A ground-state bootstrap for a spin-½ chain of period two with XXZ, XZZ and X terms

Each cell n ∈ ℤ has two spins ½, with Pauli matrices (Xₙ, Yₙ, Zₙ) and (X′ₙ, Y′ₙ, Z′ₙ), and

H = Σₙ [−XₙX′ₙZₙ₊₁ − 0.25 XₙZ′ₙZₙ₊₁ − 0.5 Xₙ].

Without a trial state, bound ⟨Xₙ⟩ and the energy per cell, e, in every translation-invariant ground state.

Bounds are rounded outwards (lower ones down, upper ones up). Widths and percentages come from the printed bounds.

A ground state is stationary and no local operator A can lower its energy, so ⟨[H, A]⟩ = 0 and ⟨A†[H, A]⟩ ≥ 0. For example,

[H, Xₙ] = 2i(−Xₙ₋₁X′ₙ₋₁Yₙ − 0.25Xₙ₋₁Z′ₙ₋₁Yₙ),
[H, Zₙ] = 2i(0.5Yₙ + YₙX′ₙZₙ₊₁ + 0.25YₙZ′ₙZₙ₊₁),
[H, X′ₙ] = 2i(−0.25XₙY′ₙZₙ₊₁),
[H, Z′ₙ] = 2i(XₙY′ₙZₙ₊₁).

A semidefinite program over locally translation-invariant density matrices on five spins (ordered 1, 1′, 2, …) gives only ⟨Xₙ⟩ ≥ −1. Each line adds one equation, or the real part of one inequality, rescaled and with its strings translated to the origin. It was picked for its gain and brevity, from up to 12 violated ones tried at that step. Its value at the previous optimum and the program's new bound follow. Any last steps that gained almost nothing are left out.
- A = Y₁Y′₁ + iZ₁Y′₁: ⟨4X₁ + 4X₁X′₁Z₂ + X₁Z′₁Z₂⟩ ≥ 4 (was −4.00), and now ⟨Xₙ⟩ ≥ 0.281.
- A = Y₁Y′₁ + 2iZ₁Y′₁: ⟨10X₁ + 4X₁X′₁Z₂ + X₁Z′₁Z₂⟩ ≥ 8 (was 5.69), and now ⟨Xₙ⟩ ≥ 0.524.
- A = X₁X′₁Y₂: ⟨4X₁ − 2X₁X′₁Z₂ − 4X₁X′₁Y₂X′₂Y₃ − 4X₁X′₁Z₂X′₂Z₃ − X₁X′₁Z₂Z′₂Z₃ − X₁Z′₁Y₂X′₂Y₃⟩ = 0 (was −1.38), and now ⟨Xₙ⟩ ≥ 0.533.
- A = X₁Z′₁Y₂: ⟨X₁ − 2X₁Z′₁Z₂ − 4X₁X′₁Y₂Z′₂Y₃ − X₁Z′₁Y₂Z′₂Y₃ − 4X₁Z′₁Z₂X′₂Z₃ − X₁Z′₁Z₂Z′₂Z₃⟩ = 0 (was −1.10), and now ⟨Xₙ⟩ ≥ 0.535.

Starting afresh from ⟨Xₙ⟩ ≤ 1:
- A = X′₁Y₂X₃: ⟨X′₁Z₂X₃ − 2X₁X₂X₃⟩ = 0 (was −2.00), and now ⟨Xₙ⟩ ≤ 0.760.
- A = Z′₁Y₂X₃: ⟨2Z′₁Z₂X₃ − X₁X₂X₃⟩ = 0 (was −0.28), and now ⟨Xₙ⟩ ≤ 0.757.

Starting afresh from e ≤ 0.983:
- A = Y₁X′₁ + 2iZ₁X′₁: ⟨10X₁ − 16X′₁Z₂ + 24X₁X′₁Z₂ + X₁Z′₁Z₂⟩ ≥ 8 (was −30.07), and now e ≤ 0.267.
- A = Y₁Z′₁ + iZ₁Z′₁: ⟨4X₁ − 2Z′₁Z₂ + 4X₁X′₁Z₂ + 3X₁Z′₁Z₂⟩ ≥ 4 (was −1.58), and now e ≤ −0.499.
- A = X′₁Y₂X₃: ⟨X′₁Z₂X₃ − 2X₁X₂X₃⟩ = 0 (was −1.32), and now e ≤ −0.508.

The state may be averaged over complex conjugation and over the Pauli strings that commute with H, which settles many equations. With the remaining ones that fit the window (for single strings A within it), and the inequalities of all A on k adjacent spins, the bounds are as follows. Widths are those of e, relative to the estimate |e| ≈ 0.96547 from the trial state below.

spins | k | equations | ⟨Xₙ⟩ | e | width / |e| | time
3 | 1 | 1 | −0.895 to 1 | −1.146 to 0.001 | 119% | 0.09 s
4 | 1 | 4 | −0.895 to 1 | −1.146 to 0.001 | 119% | 0.09 s
5 | 3 | 15 | 0.620 to 0.757 | −0.972 to −0.897 | 7.8% | 0.3 s
6 | 3 | 31 | 0.620 to 0.757 | −0.972 to −0.897 | 7.8% | 0.5 s
7 | 4 | 126 | 0.665 to 0.731 | −0.9712 to −0.953 | 1.9% | 9 s

A matrix-product state of bond dimension 16 has ⟨Xₙ⟩ = 0.7216 and proves e ≤ −0.96547. On seven spins:

conditions | ⟨Xₙ⟩
equations only | −0.731 to 0.731
equations, k = 1 | −0.531 to 0.731
equations, k = 2 | 0.543 to 0.731
equations, k = 3 | 0.646 to 0.731
equations, k = 4 | 0.665 to 0.731
e ≤ −0.96547 only | 0.627 to 0.759
equations, k = 4, e ≤ −0.96547 | 0.677 to 0.724

The interval from commutators, of width 0.066, is 2.0 times narrower than the one from the trial energy, of width 0.132. On seven spins positivity alone gives e ≥ −0.9712, and commutators add nothing to these digits. Without a trial state, the best bounds are 0.665 ≤ ⟨Xₙ⟩ ≤ 0.731 and −0.9712 ≤ e ≤ −0.953. They come from the first table's row for seven spins. The programs' certificates are not printed.